The saturation field of a spin-(5/2, ½, ½, ½) Heisenberg strip with four sites, one square, three pentagons and one pendant spin per cell

Each cell n ∈ ℤ has spins aₙ, bₙ, cₙ and dₙ of lengths 5/2, ½, ½ and ½ (ħ = 1), and

H = H₀ − h Sᶻ_total, with H₀ = Σₙ [aₙ·bₙ + aₙ·dₙ + cₙ·aₙ₊₁ + cₙ·cₙ₊₁ + dₙ·dₙ₊₁ + dₙ·cₙ₊₁].

Bracket h_sat, the least h at which the polarized state is a ground state.

Upper bounds are rounded up.

The polarized state has ⟨H₀⟩ = 3 × 5/4 + 3 × 1/4 = 4.5 per cell. A magnon (one spin lowered by a step) of momentum k costs an eigenvalue of h + T, where the Hermitian matrix T has

T_aa = −1.5, T_bb = −2.5, T_cc = −4 + cos k, T_dd = −4 + cos k, T_ab = 0.5√5, T_ac = 0.5√5 e^(−ik), T_ad = 0.5√5, T_bc = 0, T_bd = 0, T_cd = 0.5 e^(−ik).

With u = cos k, det(h + T) = h⁴ + 2uh³ − 12h³ + u²h² − 16uh² + 47.75h² − 1.5u²h + 34.5uh − 68h − 3.75u² − 13.75u + 17.5. This is h(h − 4)(h − 2.5)(h − 3.5) at k = 0 and (h − 5.5)(h³ − 8.5h² + 18h − 5) at k = π. Over all k, the largest root in h occurs at k ≈ 0.790π. Below it a magnon lowers the energy, so h_sat ≥ h₁ ≈ 5.650488.

For each spin let ν = s − Sᶻ and β = S⁺/√(2s). Then, summing the quadratic form over sites, H = const + β†(h + T)β + V, with

V = Σₙ [ν(aₙ)ν(bₙ) + ν(aₙ)ν(dₙ) + ν(cₙ)ν(aₙ₊₁) + ν(cₙ)ν(cₙ₊₁) + ν(dₙ)ν(dₙ₊₁) + ν(dₙ)ν(cₙ₊₁) + (h − 1.5) ν(aₙ)(ν(aₙ) − 1)/5].

Every part is nonnegative at h₁, so h_sat = h₁ exactly.

For comparison, H is the sum of the translates of

K = a₂·b₂ + a₂·d₂ + c₁·a₂ + c₁·c₂ + d₁·d₂ + d₁·c₂ − h[aᶻ₂ + bᶻ₂ + (1/2) (cᶻ₁ + cᶻ₂ + dᶻ₁ + dᶻ₂)],

whose polarized state lies below all its states with 1, 2, 3 and 4 magnons beyond h ≈ 7.102, 6.658, 4.798 and 4.011 respectively (no larger number needs more than the highest of these), so h_sat ≤ 7.102. Adding to K the best terms that cancel between translates gives 5.65049.

With coupling g on dₙ·cₙ₊₁, the cluster a₁…d₂ confirms each h₁ as h_sat to 0.00001:

g | h₁ | reached at
−1 | 5.2568 | k = π
0.25 | 5.2568 | k = π
0.5 | 5.3146 | k ≈ 0.836π
1.5 | 6.0713 | k ≈ 0.799π
2 | 6.5284 | k ≈ 0.827π
3 | 7.5001 | k ≈ 0.956π